Building a superpotential for a Coulomb potential with delayed screening, one function at a time

In the continuum in three dimensions, H = −½∇² + V(r) in atomic units, with V(r) = −(1/r + 0.1)e^(−0.1r). Bound the lowest level E with ℓ = 0 and with ℓ = 1 by factorizing H. Errors are relative to the binding energy.

Bounds are rounded outwards (lower ones down, upper ones up). Errors come from the printed numbers, unless stated otherwise.

For ℓ = 0 and any φ(r), let A = d/dr − 1/r + φ. On reduced radial functions H = ½A†A + L, where L = V + ½(φ′ + 2φ/r − φ²), so E ≥ inf L (Barta), as A†A ≥ 0. If the solution of Au = 0 has a finite norm and energy, it gives the upper bound ⟨L⟩. Maximizing inf L is a convex problem. Of 27 candidate terms, each step adds the one that does best and can be rounded and proved in interval arithmetic, with near ties going to the shorter formula. A few of the others, picked by rank, are compared with it, using unrounded and uncertified optima. The tables give each step's bounds, L at a few radii, and the time to round and prove the lower bound. Errors are measured from the middle of the node count's interval.

1. Alone, a constant leaves an error of 1.3%. Using 1/(5 + r) instead would make it 13 times as large, and using e^(−0.2r) instead would make it 16 times as large. With φ = 1, L = 1/r − 0.5 − e^(−0.1r)/r − 0.1e^(−0.1r) ≥ −0.5, tightest at r = 0 and ∞. Here u = r exp(−r).
2. Adding 1/(5 + r) removes 59% of the error. That gain would be 97% as large with e^(−0.2r), 30% with 1/r and under 1% with r e^(−r). With φ = 0.996 + 0.05/(5 + r), L = 0.996/r − 0.496008 − e^(−0.1r)/r − 0.1e^(−0.1r) + 0.05/(r(5 + r)) − 0.0498/(5 + r) − 0.02625/(5 + r)² ≥ −0.4961, tightest at r ≈ 0.98 and ∞. Here u = r (5 + r)^(−0.05) exp(−0.996r).
3. Adding r/(25 + r²) removes 95% of the error. That gain would be 98% as large with r e^(−0.04r²), 80% with r/√(4 + r²) and under 1% with 1/r. With φ = 0.993 + 0.036/(5 + r) + 0.1293r/(25 + r²), L = 0.993/r − 0.4930245 − e^(−0.1r)/r − 0.1e^(−0.1r) + 0.036/(r(5 + r)) − 0.035748/(5 + r) + 0.19395/(25 + r²) − 0.1283949r/(25 + r²) − 0.018648/(5 + r)² − 0.0046548r/((5 + r)(25 + r²)) − 0.137659245r²/(25 + r²)² ≥ −0.49357, tightest at r ≈ 0.51 and 1.7.
4. Adding r e^(−0.04r²) removes 45% of the error. That gain would be 39% as large with e^(−0.2r). With φ = 0.993 + 0.0357/(5 + r) + 0.32r/(25 + r²) − 0.00751r e^(−0.04r²), φ′ = −0.0357/(5 + r)² − 0.32(5 + r)(r − 5)/(25 + r²)² + 0.0003004(2r² − 25)e^(−0.04r²) and L ≥ −0.493508, tightest at r ≈ 0.42 and 1.8.
5. Adding r e^(−r²) removes 40% of the error. That gain would be 61% as large with r/√(4 + r²). With φ = 0.95 + 0.2513/(5 + r) + 0.645r/(25 + r²) − 0.013454r e^(−0.04r²) + 0.00084r e^(−r²), φ′ = −0.2513/(5 + r)² − 0.645(5 + r)(r − 5)/(25 + r²)² + 0.00053816(2r² − 25)e^(−0.04r²) + 0.00084(1 − 2r²)e^(−r²) and L ≥ −0.493478, tightest at r ≈ 1.2 and 2.2.

A validated node count gives −0.493433722 < E < −0.493433721.
step | lower | error | upper | error | L(0.2) | L(0.66) | L(1.3) | L(2.3) | L(5) | time
1 | −0.5 | 1.3% | −0.493413 | 0.0042% | −0.4990 | −0.4968 | −0.4940 | −0.4901 | −0.4820 | 7 ms
2 | −0.4961 | 0.54% | −0.4934246 | 0.0018% | −0.4775 | −0.4951 | −0.4956 | −0.4922 | −0.4830 | 40 ms
3 | −0.49357 | 0.028% | −0.49343329 | 0.000087% | −0.49328 | −0.49355 | −0.49354 | −0.49348 | −0.48981 | 80 ms
4 | −0.493508 | 0.015% | −0.493433684 | 7.6×10⁻⁶% | −0.493355 | −0.493478 | −0.493483 | −0.493445 | −0.492670 | 0.1 s
5 | −0.493478 | 0.0090% | −0.493433702 | 4.0×10⁻⁶% | −0.493331 | −0.493442 | −0.493475 | −0.493475 | −0.492758 | 0.2 s

Refitting without one term multiplies the final unrounded error by 23 (a constant), 160 (1/(5 + r)), 3.7 (r/(25 + r²)), 2.9 (r e^(−0.04r²)) and 1.7 (r e^(−r²)). At step 5 the dual optimum (uncertified), the lowest-energy distribution that these terms can't rule out, puts probabilities 0.158, 0.460, 0.376 and 0.006 at r ≈ 0.352, 1.20, 2.18 and 7.07. Its ⟨r⟩ ≈ 1.47 and ⟨V⟩ ≈ −0.999 compare with the true 1.49 and −0.999.

For ℓ = 1, L = V + ½(φ′ + 4φ/r − φ²).

1. Alone, 1/(20 + r) leaves an error of 13%. Using e^(−0.05r) instead would make it 1.2 times as large, and using a constant instead would make it 1.3 times as large. With φ = 12/(20 + r), L = −e^(−0.1r)/r − 0.1e^(−0.1r) + 24/(r(20 + r)) − 78/(20 + r)² ≥ −0.122, tightest at r ≈ 3.4. Here u = r² (20 + r)⁻¹².
2. Adding r e^(−0.05r) removes 99% of the error. That gain would be 97% as large with r e^(−0.0025r²). With φ = 10.006/(20 + r) + 0.03125r e^(−0.05r), L = 0.078125e^(−0.05r) − 0.00078125r e^(−0.05r) − e^(−0.1r)/r − 0.1e^(−0.1r) − 0.00048828125r²e^(−0.1r) + 20.012/(r(20 + r)) − 0.3126875r e^(−0.05r)/(20 + r) − 55.063018/(20 + r)² ≥ −0.10828, tightest at r ≈ 1.2 and 4.9. Here u = r² (20 + r)^(−10.006) exp(12.5e^(−0.05r) + 0.625r e^(−0.05r)).
3. Adding a constant removes 76% of the error. That gain would be 70% as large with r/√(400 + r²). With φ = 4.4/(20 + r) + 0.0168r e^(−0.05r) + 0.28148, L = 0.56296/r − 0.0396154952 + 0.042e^(−0.05r) − 0.005148864r e^(−0.05r) − e^(−0.1r)/r − 0.1e^(−0.1r) − 0.00014112r²e^(−0.1r) + 8.8/(r(20 + r)) − 1.238512/(20 + r) − 0.07392r e^(−0.05r)/(20 + r) − 11.88/(20 + r)² ≥ −0.10814, tightest at r ≈ 2.9 and 6.7.

A validated node count gives −0.108095828 < E < −0.108095826.
step | lower | error | upper | error | L(1) | L(2.7) | L(4.5) | L(6.9) | L(10) | time
1 | −0.122 | 13% | −0.1054 | 2.5% | −0.029 | −0.119 | −0.118 | −0.101 | −0.080 | 10 ms
2 | −0.10828 | 0.17% | −0.1080920 | 0.0035% | −0.10826 | −0.10821 | −0.10827 | −0.10808 | −0.10658 | 50 ms
3 | −0.10814 | 0.041% | −0.10809570 | 0.00012% | −0.107267 | −0.108136 | −0.108123 | −0.108139 | −0.107937 | 80 ms

At step 3 the dual optimum (uncertified), the lowest-energy distribution that these terms can't rule out, puts probabilities 0.508 and 0.492 at r ≈ 2.67 and 6.97. Its ⟨r⟩ ≈ 4.79 and ⟨V⟩ ≈ −0.244 compare with the true 4.78 and −0.244.

These factorizations alone put the excitation energy between 0.385293 and 0.385383.